Ground-state energy in 4 dimensions of matter with the exponential repulsion exp(−2r)

Identical classical particles lie in 4 dimensions at mean density 1, with the pair energy v(r) = exp(−2r). Bound e₀, the infimum of the energy per particle e over all periodic configurations, with any cell and any number of particles in it.

Bounds are rounded outwards (lower ones down, upper ones up). Gaps come from the printed bounds.

The potential is a mixture of Gaussians, v = ∫ exp(−τr²) dμ with dμ = exp(−1/τ) dτ/√(πτ³). Each is positive and has a positive transform, so it contributes at least the larger of 0 and [(π/τ)² − 1]/2. So split v at τ = π into the narrow part s and the wide part w, with ŵ(k) = ∫₀^π (π/τ)² exp(−π²k²/τ) dμ. Poisson summation gives
e = b + ½ Σ n s(r) + ½ Σ m ŵ(k),
where n is the mean number of partners at distance r, m ≥ 0 is the Bragg intensity at |k| > 0 (1 for each reciprocal vector of a lattice), and transforms use exp(−2πik·x). Both sums are nonnegative, as in Onsager's argument, so e₀ ≥ b = [ŵ(0) − w(0)]/2 ≈ (7.300536 − 0.4249375)/2, which rounds down to 3.4377992.

Crystals, with both sums taken over all shells and their tails bounded:
crystal | first two r (n) | ½ Σ n s | first two k (m) | ½ Σ m ŵ | e, at most
D₄ | 1.189 (24), 1.682 (24) | 0.0059877 | 1.189 (24), 1.682 (24) | 0.0092848 | 3.453072
A₄* | 1.094 (10), 1.34 (20) | 0.006882 | 1.156 (20), 1.636 (30) | 0.010576 | 3.455258
A₄ | 1.156 (20), 1.636 (30) | 0.006687 | 1.094 (10), 1.34 (20) | 0.011118 | 3.455605
ℤ⁴ | 1 (8), 1.414 (24) | 0.0103569 | 1 (8), 1.414 (24) | 0.0182438 | 3.466400

The sums can't both be small. For any radial Schwartz function g, Σ n g(r) − Σ m ĝ(k) = ĝ(0) − g(0), so g ≤ s and ĝ ≥ −ŵ give Cohn and Kumar's bound e₀ ≥ b + [ĝ(0) − g(0)]/2. One shell, the same in r and k, satisfies this identity for every cubic in x = πr² times e⁻ˣ if x² − 6x + 6 = 0 and n = m = eˣ/(x − 1). The larger root is x = 4.732, so r = 1.2273 and n = 30.42. A cubic can thus gain at most (30.42/2)(0.0003523 + 0.0005347), which rounds up to 0.0135. With x = πr² and y = πk², the transform takes x, x², x³ times e⁻ˣ to 2 − y, 6 − 6y + y², 24 − 36y + 12y² − y³ times e⁻ʸ. So
g = (−0.0292 + 0.001848x + 0.01027x² − 0.001603x³) e⁻ˣ has
ĝ = (−0.002356 − 0.00576y − 0.008966y² + 0.001603y³) e⁻ʸ.
Interval arithmetic proves both inequalities for this pair, which gains 0.013422: e₀ ≥ 3.4512.

Optimized polynomials, verified in the same way. Gaps are relative to the correlation energy, 0.2480, by which the upper bound undercuts the 3.7011 of uncorrelated particles. The shells (uncertified) are the first with a weight over 0.001 in the relaxed optimum, the cheapest n, m ≥ 0 that obey Poisson's formula to that degree. No configuration need have them.
degree | r (n) | k (m) | lower bound | gap | seconds
3 | 1.227 (30.4) | 1.227 (30.4) | 3.45129 | 0.72% | 0.06
7 | 1.207 (26.9), 1.938 (101) | 1.207 (26.9), 1.938 (101) | 3.452297 | 0.31% | 0.1
11 | 1.204 (26.5), 1.904 (83.1) | 1.205 (26.5), 1.904 (83.1) | 3.452393 | 0.27% | 0.1
19 | 1.204 (26.4), 1.891 (76.1) | 1.204 (26.4), 1.891 (76.1) | 3.452422 | 0.26% | 0.2
31 | 1.204 (26.4), 1.89 (75.7) | 1.204 (26.4), 1.89 (75.7) | 3.452423 | 0.26% | 0.3
So 3.452423 ≤ e₀ ≤ 3.453072.

On the D₄ crystal, the slack n (s − g)/2 or m (ŵ + ĝ)/2 of the last g is shared as 4.1% at r = 1.189, 37.2% at r = 1.682, 6.6% at r = 2.06, 5.1% at k = 1.189, 39.5% at k = 1.682, 6.7% at k = 2.06 and 0.8% farther out.

With the g of degree 31, Σ n (s − g) is at most twice the gap of 0.000649 in any configuration at least as good as the best crystal here. For r ≤ 0.95, s − g ≥ 0.0021, so a particle averages at most 0.62 partners there, where an ideal gas has 4.0.